How strongly can an electron–hole liquid bind?

Electrons of charge −1 and principal masses 1, 1 and 5 neutralize holes of charge 1 and principal masses 2, 2 and 20, in three dimensions, with Coulomb forces, in Hartree units. Both are fermions, whose numbers of flavours (spins and valleys, electrons first) are (2, 2), (2, 8), (4, 2), (8, 1) or (12, 2). We bound e, the least energy per hole over all numbers of particles.

The ratios of lower to upper bounds come from the printed numbers, and are rounded up.

Freeze one species, and let the other, with ν flavours and density ρ, move among them. By the Lieb–Thirring inequality its kinetic energy is at least K∫ρ^(5/3), with K = 0.3(6π²/(1.456ν))^(2/3)/m, where the geometric mean mass m is 1.71 for electrons and 4.309 for holes. Each step is rounded to the safe side.

Baxter's inequality bounds the whole Coulomb energy by −pΣ1/Dᵢ, Dᵢ being a moving particle's distance to the nearest frozen one, and p = 3. Add and subtract μ for each moving particle. Minimizing over ρ, the well (p/r − μ)₊ around each frozen particle costs at most w/√μ, with w = (π²/2)(0.6/K)^(3/2)p³. So e ≥ −μ − w/√μ.

Flavours | (2, 2) | (2, 8) | (4, 2) | (8, 1) | (12, 2)
electrons move: K | 1.307 | 1.307 | 0.8234 | 0.5187 | 0.3958
w | 41.45 | 41.45 | 82.88 | 165.8 | 248.7
best μ | 7.55 | 7.55 | 12.0 | 19.0 | 24.9
e ≥ | −22.7 | −22.7 | −36.0 | −57.1 | −74.8
holes move: K | 0.5187 | 0.2058 | 0.5187 | 0.8233 | 0.5187
w | 165.8 | 663.3 | 165.8 | 82.90 | 165.8
best μ | 19.0 | 47.9 | 19.0 | 12.0 | 19.0
e ≥ | −57.1 | −144 | −57.1 | −36.0 | −57.1

Thomas–Fermi theory keeps the screening. By Teller's theorem its molecules lie above their separate atoms. For an atom of charge z, any screened potential zχ(br)/r with χ(0) = 1 gives E ≥ −1.6π(0.6/K)^(3/2)z^(5/2)I/√b − z²bJ/2, with I = ∫χ^(5/2)dy/√y and J = ∫χ′²dy. The best b turns that into −cz^(7/3)/K.

χ(y) | I, a Beta function | J | c ≤
(1 − y), cut at 1 | B(1/2, 7/2) = 0.9817 | 1 | 2.609
(1 − y)⁵, cut at 1 | B(1/2, 27/2) = 0.4869 | 25/9 | 2.298
(1 + y)^(−7/2) | B(1/2, 33/4) = 0.6265 | 49/32 | 2.229
(1 + y)^(−9/2) | B(1/2, 43/4) = 0.5469 | 81/40 | 2.235

By the Lieb–Oxford inequality, exchange and correlation gain at most 1.64∫ρ^(4/3). A share x of the kinetic energy caps that at 1.64²/(4xK) for each moving particle. So e ≥ −a/(1 − x) − s/x, which at best is −(√a + √s)², with the atoms' a = 2.229/K and s = 0.6724/K. Finally, split H = (T₁ + θV) + (T₂ + (1 − θ)V) to use both kinetic energies. Bounds −A and −B go with the coupling's square, so e ≥ −θ²A − (1 − θ)²B, or −AB/(A + B) at best.

Flavours | (2, 2) | (2, 8) | (4, 2) | (8, 1) | (12, 2)
electrons move: a | 1.706 | 1.706 | 2.708 | 4.298 | 5.632
s | 0.5145 | 0.5145 | 0.8167 | 1.297 | 1.699
e ≥ | −4.10 | −4.10 | −6.50 | −10.4 | −13.6
holes move: a | 4.298 | 10.84 | 4.298 | 2.708 | 4.298
s | 1.297 | 3.268 | 1.297 | 0.8168 | 1.297
e ≥ | −10.4 | −26.1 | −10.4 | −6.50 | −10.4
electrons' θ, by Teller | 0.72 | 0.86 | 0.62 | 0.38 | 0.43
e ≥, both, by Baxter | −16.3 | −19.7 | −22.1 | −22.1 | −32.4
e ≥, both, by Teller | −2.95 | −3.55 | −4.00 | −4.00 | −5.90

From above, distant excitons with a spherical 1s orbital and the direction-averaged reduced mass 12/13 give e ≤ −0.4615. Fermi seas at hole density n give tn^(2/3) − un^(1/3), or −u²/(4t) at best.

Flavours | (2, 2) | (2, 8) | (4, 2) | (8, 1) | (12, 2)
t, kinetic | 2.346 | 1.944 | 1.725 | 1.725 | 1.175
u, exchange | 1.361 | 1.116 | 1.217 | 1.275 | 1.047
e ≤, seas | −0.197 | −0.160 | −0.214 | −0.235 | −0.233
best lower/best upper | 6.40 | 7.70 | 8.67 | 8.67 | 12.8

So the matter is stable, and its binding is known to within a factor that runs from 6.40 to 12.8.